Two unequal rooms joined by one door

The hard box 0 < x < 9, 0 < y < 10 has a thin hard wall at x = 6, open for 0 < y < 7. Bound the lowest levels of the continuum −∇².

Bounds, including those on the lowest level's shift, are rounded outwards (lower ones down, upper ones up). Gaps, percentages and the shift come from the printed numbers.

Without the wall, the first levels are 181π²/8100 = 0.2205 and 106π²/2025 = 0.5166. With the door shut, the first is 17π²/450 = 0.37285. At energy E, the mode sin qy with q = mπ/10 has κ = √(q² − E), and with unit value at the wall and zero at both ends, its slope drops there by D = κ(coth 6κ + coth 3κ).

Weinstein's method lowers the levels by relaxing ψ = 0 on the wall to the single condition ∫gψ dy = 0. Take g = 12 on (7, 7.25) and 1 on (7.25, 10), so that G = ∫g sin qy dy = [12 cos(7q) − 11 cos(29q/4) − cos(10q)]/q. At E = 0.256:

m | κ | D | G | G²/D ≤
1 | 0.39662i | −0.2569 | 3.4712 | −46.90
2 | 0.3725 | 0.8429 | −4.7546 | 26.82
3 | 0.7952 | 1.604 | 3.2188 | 6.46
4 | 1.1503 | 2.303 | −0.196 | 0.02
5 | 1.4871 | 2.975 | −2.043 | 1.41
6 | 1.816 | 3.632 | 1.971 | 1.07
7 | 2.140 | 4.280 | 0.129 | 0.01
8 | 2.462 | 4.924 | −2.463 | 1.24
9 | 2.782 | 5.564 | 3.154 | 1.79
10 | 3.1006 | 6.201 | −1.662 | 0.45

The later terms add at most 7.33, for a total of at most −0.3. A negative total means that the constraint removes the one level below E, so λ₁ ≥ 0.256. From above, let ψ solve −∇²ψ = Eψ in each room. Across the door it is piecewise linear, with 0 at the ends and 2 at 3.5 and 1 at 6.5. Its transform is F = [19/21 sin(7q/2) + 5/3 sin(13q/2) − 2 sin(7q)]/q². At E = 0.263:

m | κ | D | F | F²D ≤
1 | 0.40534i | −0.3219 | 6.820 | −14.97
2 | 0.3630 | 0.8282 | 3.257 | 8.79
3 | 0.7907 | 1.595 | −1.149 | 2.11
4 | 1.1472 | 2.297 | −0.286 | 0.19
5 | 1.485 | 2.970 | 0.074 | 0.02
6 | 1.814 | 3.628 | −0.397 | 0.58
7 | 2.1385 | 4.277 | 0.397 | 0.68
8 | 2.4604 | 4.921 | 0.230 | 0.27
9 | 2.7805 | 5.561 | −0.348 | 0.68
10 | 3.0995 | 6.199 | 0.077 | 0.04

The later terms add at most 1.46, for a total of at most −0.15. This has the sign of ∫|∇ψ|² − Eψ², so λ₁ ≤ 0.263. With several functions of each kind the sums become matrices, whose negative eigenvalues count the levels. The first row below starts afresh, with a constant g on each piece of wall and a single hat function in each door, and later rows subdivide these, most finely near the wall's tips.

functions g, ψ | λ₁ | λ₂ | λ₃ | λ₄ | λ₁'s gap/shift | time
1, 1 | 0.248 to 0.275 | 0.556 to 0.569 | 0.649 to 0.724 | 0.93 to 1.17 | 24% | 0.1 s
4, 3 | 0.2575 to 0.2622 | 0.557 to 0.569 | 0.674 to 0.692 | 0.96 to 1.12 | 4.1% | 0.2 s
8, 7 | 0.25818 to 0.25893 | 0.5573 to 0.5586 | 0.6763 to 0.6786 | 0.962 to 0.974 | 0.66% | 0.2 s
16, 15 | 0.258359 to 0.258442 | 0.5573 to 0.5575 | 0.6767 to 0.6771 | 0.9631 to 0.9645 | 0.073% | 0.3 s

The shift of λ₁ from the shut room is 0.1144 to 0.1145, and the table divides by the first. That is 75% of what removing the wall would give, with 70% of it open.